The lowest band of a two-dimensional electron in a reversing magnetic field

H = −∂²/∂x² + (−i∂/∂y − A(x))² acts in the continuum plane. The field B = A′ is 1 for x < 0, −1 for 0 < x < 1 and 1 for x > 1, and A(0) = 0. Enclose E, the bottom of the spectrum.

Bounds are rounded outwards (lower ones down, upper ones up), and the least values of G and the parabolas' minima are rounded down. Gaps come from the printed numbers.

Here A = x, −x and x − 2 in turn. For ψ = e^(iky)f(x), the potential for f is (A − k)², with lowest level E(k). The commutator of the two velocities gives H ≥ B ≥ −1. Keeping some kinetic energy, H ≥ −0.75∂²/∂x² + ½B, a potential with steps 0.5, −0.5 and 0.5 whose spectrum starts above 0.265.

From above, take f = 35 + 4x − 4x² on −2.5 < x < 3.5, and 0 elsewhere.
x | ∫f² | ∫f′² | ∫Af² | ∫A²f²
−2.5 to 0 | 2875/2 | 1720/3 | −25625/24 | 199375/168
0 to 1 | 6361/5 | 16/3 | −6361/10 | 14787/35
1 to 3.5 | 2875/2 | 1720/3 | −8875/24 | 27375/56
The best k is ⟨A⟩ ≈ −0.5000, with energy 0.2778 + 0.5059 − 0.2500, so E ≤ 0.534.

At k = −0.5, for any continuous F, expanding ∫(f′ + Ff)² ≥ 0 bounds E(k) by the least of G = F′ − F² + (A + 0.5)².
x | F | G | least
below −1.5 | 0.13 + 0.9x | 1.1331 + 0.766x + 0.19x² | 0.361
−1.5 to −1.25 | 0.1 + 0.88x | 1.12 + 0.824x + 0.2256x² | 0.391
−1.25 to −1 | 0.8x | 1.05 + x + 0.36x² | 0.362
−1 to −0.75 | −0.04 + 0.76x | 1.0084 + 1.0608x + 0.4224x² | 0.370
−0.75 to −0.5 | −0.1 + 0.68x | 0.92 + 1.136x + 0.5376x² | 0.370
−0.5 to −0.25 | −0.16 + 0.56x | 0.7844 + 1.1792x + 0.6864x² | 0.366
−0.25 to 0 | −0.2 + 0.4x | 0.61 + 1.16x + 0.84x² | 0.372
0 to 0.25 | −0.2 + 0.32x | 0.53 − 0.872x + 0.8976x² | 0.368
0.25 to 0.5 | −0.22 + 0.4x | 0.6016 − 0.824x + 0.84x² | 0.399
0.5 to 0.75 | −0.22 + 0.4x | 0.6016 − 0.824x + 0.84x² | 0.399
0.75 to 1 | −0.16 + 0.32x | 0.5444 − 0.8976x + 0.8976x² | 0.376
1 to 1.25 | −0.2 + 0.36x | 2.57 − 2.856x + 0.8704x² | 0.360
1.25 to 1.5 | −0.4 + 0.52x | 2.61 − 2.584x + 0.7296x² | 0.375
1.5 to 1.75 | −0.52 + 0.6x | 2.5796 − 2.376x + 0.64x² | 0.381
1.75 to 2 | −0.52 + 0.6x | 2.5796 − 2.376x + 0.64x² | 0.374
2 to 2.25 | −0.52 + 0.6x | 2.5796 − 2.376x + 0.64x² | 0.387
2.25 to 2.5 | −0.34 + 0.52x | 2.6544 − 2.6464x + 0.7296x² | 0.393
above 2.5 | −1.54 + x | 0.8784 + 0.08x | 1.078
So E(−0.5) ≥ 0.360, against an uncertified estimate of 0.448.

Outside −3.5 ≤ k ≤ 2.5, |A − k| ≥ 2.5 for 0 ≤ x ≤ 1. Any zero of A − k then has 2.5 magnetic lengths of uniform field on each side. Cut out with Neumann ends, that oscillator starts above 0.98|B|, and the potential is higher everywhere else, so E(k) ≥ 0.98. In between, E(k) − k² is a minimum of functions linear in k, so it's concave and lies above its chords. Fine step potentials bound E(k) at each node:
k | E(k) ≥ | parabola below E back to the last node (rounded) | its minimum
−3.5 | 0.999 | – | –
−2.6 | 0.999 | k² + 6.1000k + 10.0990 | 0.796 at −3.05
−1.7 | 0.964 | k² + 4.2611k + 5.3179 | 0.778 at −2.13
−1 | 0.618 | k² + 2.2057k + 1.8237 | 0.607 at −1.10
−0.7 | 0.477 | k² + 1.2300k + 0.8480 | 0.477 at −0.7
−0.5 | 0.448 | k² + 1.0550k + 0.7255 | 0.447 at −0.53
−0.4 | 0.455 | k² + 0.9700k + 0.6830 | 0.447 at −0.49
0 | 0.618 | k² + 0.8075k + 0.6180 | 0.455 at −0.4
0.4 | 0.870 | k² + 0.2300k + 0.6180 | 0.618 at 0
1.2 | 0.996 | k² − 1.4425k + 1.2870 | 0.766 at 0.72
2.5 | 0.999 | k² − 3.6977k + 3.9932 | 0.574 at 1.85
The weakest stretch, −0.7 to −0.5, gives E ≥ 0.447.

Finite elements at k = −0.5 give E ≤ 0.448051. Adding nodes where the bound is weakest, with each E(k) bounded to five places:
nodes | weakest k | lower | gap/max abs(B) | seconds
2 | −0.50 | −8.1 | 8.5 | 0.9
4 | 1.17 | −0.8 | 1.2 | 2
7 | −0.96 | 0.411 | 0.037 | 2
11 | −0.53 | 0.44726 | 7.9e-4 | 4
13 | −0.51 | 0.447972 | 7.9e-5 | 4
With 13 nodes, the parabolas stay above the unrounded upper bound outside [−0.54, −0.48], so any minimizing k lies there.

At k = −0.5, ⟨x⟩ ≈ 0.50, ⟨(A − k)²⟩ ≈ 0.184 and E″ ≈ 1.5, and the regions hold 0.3169, 0.3662 and 0.3169 of the state (uncertified). The band dips at least 0.551 below the bulk Landau level 1.